A particle in an undecomino with three partitions

A B C ·
D E F G
H I J K

A to K are unit squares. Walls of zero thickness stand between A and B, between B and E and between J and K. Bound the lowest eigenvalue λ of the continuum −∇² in the lettered region, with ψ = 0 on its walls. How much does λ rise when one square is removed?

Bounds, including those on each rise, are rounded outwards (lower ones down, upper ones up). Gaps and rises come from the printed bounds.

Enlarging the region lowers λ, so the enclosing 4×3 box gives λ ≥ π²(1/16 + 1/9) ≥ 1.713. Rounding it into a disc of the same area 11 also lowers it (Faber–Krahn), so λ ≥ 2.4048²π/11 ≥ 1.651. Along a wall-to-wall chord of length ℓ, the kinetic energy is at least π²/ℓ² per unit probability. Summed over the axis-parallel chords through a point, 1/ℓ² is 1/16 + 1/9 = 25/144 in D and F; 1/9 + 1/9 = 2/9 in H and J; 1/16 + 1/4 = 5/16 in E and G; 1/9 + 1/4 = 13/36 in C and I; 1/9 + 1 = 10/9 in A; 1/4 + 1 = 5/4 in B and K. So λ ≥ 25π²/144 ≥ 1.713.

The inscribed 3×2 rectangle DEFHIJ gives λ ≤ 13π²/36 ≤ 3.565. A better trial state mixes the normalized ground states of four rectangles, each extended by zero: u₁ on DEFHIJ (3×2, level 3.565), u₂ on DEFG (4×1, level 10.49), u₃ on ADH (1×3, level 10.97) and u₄ on CFJ (1×3, level 10.97). Where they overlap, (∫uᵢuⱼ, ∫∇uᵢ·∇uⱼ) is (0.534, 1.65) for u₁u₂; (0.290, 0.637) for u₁u₃ and u₁u₄; (0.171, 0.295) for u₂u₃; (0.415, 0.712) for u₂u₄. These are rounded to the safe side, and ψ = 50u₁ + 2u₂ + 3u₃ + 3u₄ has ∫ψ² ≥ 2809.832 and ∫|∇ψ|² ≤ 9876.204, so λ ≤ 3.515.

Hersch's method gives each shared edge its own number p, and adds p∫ψ² over that edge to the energy on one side and −p∫ψ² on the other, which changes nothing in total. Each square then separates into intervals with these Robin coefficients at their ends (∞ at walls), and λ is at least the lowest square's level. The table gives each interval's two coefficients and its ground state, with rounded constants and coordinates measured within the square, and adds up the exact levels, each rounded down.

square | x ends: ground state | y ends: ground state | level ≥
A | (∞, ∞): sin(πx) | (−2.6, ∞): sinh(2.57(1−y)) | 9.86 − 6.61 = 3.25
B | (∞, −2.6): sinh(2.57x) | (∞, ∞): sin(πy) | −6.61 + 9.86 = 3.25
C | (2.6, ∞): sin(2.40(1−x)) | (−1.7, ∞): sinh(1.55(1−y)) | 5.74 − 2.42 = 3.32
D | (∞, −0.4): sin(1.26x) | (0.1, 2.6): sin(1.22(1−y) + 0.44) | 1.59 + 1.47 = 3.06
E | (0.4, −0.2): cos(0.335x − 0.87) | (0.2, ∞): sin(1.69(1−y)) | 0.11 + 2.85 = 2.96
F | (0.2, 1.7): cos(1.15x − 0.17) | (0.5, 1.7): cos(1.29y − 0.37) | 1.31 + 1.66 = 2.97
G | (−1.7, ∞): sinh(1.55(1−x)) | (2.6, ∞): sin(2.40(1−y)) | −2.42 + 5.74 = 3.32
H | (∞, −0.7): sin(0.921x) | (∞, −0.1): sin(1.50y) | 0.84 + 2.26 = 3.10
I | (0.7, 0.4): cos(0.995x − 0.61) | (∞, −0.2): sin(1.43y) | 0.99 + 2.05 = 3.04
J | (−0.4, ∞): sin(1.26(1−x)) | (∞, −0.5): sin(1.17y) | 1.59 + 1.35 = 2.94
K | (∞, ∞): sin(πx) | (∞, −2.6): sinh(2.57y) | 9.86 − 6.61 = 3.25

Hence λ ≥ 2.94, set by J. Subdividing tightens this. Each row below uses the optimal p on its grid for the lower bound, and Rayleigh–Ritz with piecewise biquadratic functions for the upper one. Graded parts grow as 1:3:5:… from both ends.

parts per side | numbers p | functions | lower | upper | gap/upper | time
1 | 12 | 25 | 3.02 | 3.35 | 9.9% | 8 ms
2 equal | 68 | 137 | 3.11 | 3.30 | 5.8% | 20 ms
4 equal | 312 | 625 | 3.184 | 3.280 | 2.9% | 40 ms
8 equal | 1328 | 2657 | 3.223 | 3.271 | 1.5% | 0.1 s
8 graded | 1328 | 2657 | 3.244 | 3.265 | 0.64% | 0.1 s
16 graded | 5472 | 10945 | 3.2567 | 3.2630 | 0.19% | 0.7 s

The certificate's 2.94 closes 79% of the gap between the chords' 1.713 and the upper bound 3.2630.

Removing a square can only raise λ. The same method encloses the new level, here for seven of the squares, favouring the well-occupied ones, beside the (uncertified) probability that each held before. Rises are measured from [3.2567, 3.2630].

removed | probability | lower | upper | rise
B | <0.1% | 3.278 | 3.286 | 0.45% to 0.90%
E | 28% | 6.945 | 7.011 | 112% to 116%
F, which cuts off BC and GK | 18% | 4.496 | 4.505 | 37% to 39%
G, which cuts off K | 0.8% | 3.389 | 3.395 | 3.8% to 4.3%
H | 7.5% | 4.020 | 4.045 | 23% to 25%
I | 25% | 5.941 | 6.008 | 82% to 85%
J | 10% | 4.447 | 4.458 | 36% to 37%